Bounds along a uniform stretch of Ne₂¹⁸⁺

Two electrons move in the continuum around fixed nuclei: Ne(1) and Ne(2) are a distance R apart. In atomic units Ĥ = h₁ + h₂ + 1/r₁₂ + 100/R, with h = −∇²/2 − 10/r_Ne(1) − 10/r_Ne(2), and the last term of Ĥ is the Coulomb energy among the centres. The point group is D∞h, of whose rotations about the z axis only multiples of 45° are used to sort the states. Enclose the lowest singlet and triplet at R = 0.12, 0.2, 0.4, 0.5, 0.8 and 1.25, and the two-electron levels between those sizes.

Bounds are rounded outwards (lower ones down, upper ones up), with a²L rounded down and the tangents' coefficients up. Gaps come from the printed numbers.

Certified lower bounds on the lowest few levels of h are:

R | 1σg | 1σu | 2σg | 1πu
0.12 | −136.233 | −58.862 | −40.829 | −46.540
0.2 | −110.267 | −66.757 | −36.087 | −42.878
0.4 | −79.625 | −69.577 | −28.854 | −35.083
0.5 | −72.448 | −67.736 | −30.603 | −32.139
0.8 | −62.759 | −62.363 | −29.852 | −25.952
1.25 | −58.015 | −58.008 | −24.312 | −20.932

The electrons' repulsion is positive, so filling those levels gives a lower bound, called bare. Bazley's bound restores part of the repulsion, by the Cauchy–Schwarz inequality 1/r₁₂ ≥ (Q r₁₂ Q)⁻¹ on a set Q of orbital pairs. Correlated Gaussians give the upper bound. If that lies below Bazley's bound ρ on the next level of the same symmetry (or a later one, if several are treated together), their residual, weighted by the inverse kinetic energy, gives a third lower bound (Temple and Lehmann). The lowest singlet has no node and so is totally symmetric, while for other spins the lower bounds are taken over every symmetry and Gaussians are tried in the likeliest. The leading configurations' weights are uncertified. These first tables omit the Coulomb energy among the centres, and give in brackets the gap to the upper bound as a share of the trial function's mean electron repulsion W.

R | lowest singlet found | W | bare | Bazley | ρ | best enclosure
0.12 | ¹Σg⁺ (1σg)² over 99% | 8.093 | −272.466 | −264.837 (7.2%) | −173.66 | [−264.2566407, −264.2566100] (0.00038%)
0.2 | ¹Σg⁺ (1σg)² over 99% | 6.400 | −220.534 | −214.501 (7.5%) | −131.62 (above two levels) | [−214.019895, −214.019855] (0.00063%)
0.4 | ¹Σg⁺ (1σg)² 99% | 4.130 | −159.250 | −155.169 (7.2%) | −106.29 (above two levels) | [−154.872175, −154.872140] (0.00085%)
0.5 | ¹Σg⁺ (1σg)² 96%, (1σu)² 4% | 3.265 | −144.896 | −141.419 (6.3%) | −100.06 (above two levels) | [−141.213768, −141.213730] (0.0012%)
0.8 | ¹Σg⁺ (1σg)² 58%, (1σu)² 41% | 1.304 | −125.518 | −123.892 (0.86%) | −119.7 | [−123.881118, −123.880827] (0.022%)
1.25 | ¹Σg⁺ (1σg)² 50%, (1σu)² 49% | 0.803 | −116.030 | −115.220 (0.56%) | −110.65 | [−115.215803, −115.215475] (0.041%)

R | lowest triplet found | W | bare | Bazley | ρ | best enclosure
0.12 | ³Σu⁺ 1σg 1σu over 99% | 4.390 | −195.095 | −190.733 (1.8%) | −158.59 | [−190.656525, −190.655854] (0.015%)
0.2 | ³Σu⁺ 1σg 1σu over 99% | 3.950 | −177.024 | −173.125 (2.1%) | −133.78 | [−173.040500, −173.040303] (0.0050%)
0.4 | ³Σu⁺ 1σg 1σu over 99% | 2.568 | −149.202 | −146.651 (2.6%) | −102.35 | [−146.5834712, −146.5834180] (0.0021%)
0.5 | ³Σu⁺ 1σg 1σu over 99% | 2.085 | −140.184 | −138.107 (1.4%) | −95.91 | [−138.0787926, −138.0787490] (0.0021%)
0.8 | ³Σu⁺ 1σg 1σu over 99% | 1.272 | −125.122 | −123.850 (0.47%) | −90.18 | [−123.844076, −123.843965] (0.0087%)
1.25 | ³Σu⁺ 1σg 1σu over 99% | 0.803 | −116.023 | −115.220 (0.56%) | −80.84 | [−115.2155043, −115.2154638] (0.0050%)

R | triplet − singlet with Bazley's bounds | with the best
0.12 | [73.5236100, 74.181146] | [73.6000850, 73.6007867]
0.2 | [40.894855, 41.460697] | [40.979355, 40.979592]
0.4 | [8.221140, 8.5855820] | [8.2886688, 8.2887570]
0.5 | [3.106730, 3.3402510] | [3.1349374, 3.1350190]
0.8 | [0.030827, 0.048035] | [0.036751, 0.037153]
1.25 | [−0.004525, 0.0045362] | [−0.0000293, 0.0003392]

Scaling lengths by R turns R²Ĥ into a kinetic energy plus R times a fixed potential, so for the total energy R²E is concave. At each size a, adding the centres' unrounded energy gives totals L ≤ E ≤ U. Chords of a²L bound R²E from below, and the trial function, of kinetic energy T, gives the tangent a²T + a(U − T)R from above. U is raised by 0.0001, which covers the rounding of T for R ≥ a/2.

a | singlet [L, U] | T | a²L | tangent | halfway to the next size
0.12 | [569.0766, 569.0769] | 167.3511 | 8.1947 | 2.4099 + 48.2071R | E(0.16) ∈ [383, 395]
0.2 | [285.9801, 285.9803] | 117.2314 | 11.4392 | 4.6893 + 33.7498R | E(0.3) ∈ [148, 165]
0.4 | [95.1278, 95.1280] | 86.1755 | 15.2204 | 13.7881 + 3.5810R | E(0.45) ∈ [73.8, 76.1]
0.5 | [58.7862, 58.7864] | 87.9568 | 14.6965 | 21.9892 − 14.5852R | E(0.65) ∈ [18, 30]
0.8 | [1.1188, 1.1193] | 99.2753 | 0.7160 | 63.5362 − 78.5248R | E(1.025) ∈ [−25.9, −16.1]
1.25 | [−35.2159, −35.2153] | 99.9520 | −55.0249 | 156.1750 − 168.9591R | —

a | triplet [L, U] | T | a²L | tangent | halfway to the next size
0.12 | [642.6768, 642.6776] | 155.2877 | 9.2545 | 2.2362 + 58.4868R | E(0.16) ∈ [436, 452]
0.2 | [326.9595, 326.9598] | 138.1231 | 13.0783 | 5.5250 + 37.7674R | E(0.3) ∈ [164, 186]
0.4 | [103.4165, 103.4167] | 107.0946 | 16.5466 | 17.1352 − 1.4711R | E(0.45) ∈ [79.0, 81.4]
0.5 | [61.9212, 61.9214] | 101.8453 | 15.4803 | 25.4614 − 19.9619R | E(0.65) ∈ [19, 30]
0.8 | [1.1559, 1.1562] | 99.7451 | 0.7397 | 63.8369 − 78.8711R | E(1.025) ∈ [−25.9, −16.1]
1.25 | [−35.2156, −35.2153] | 99.9522 | −55.0244 | 156.1754 − 168.9593R | —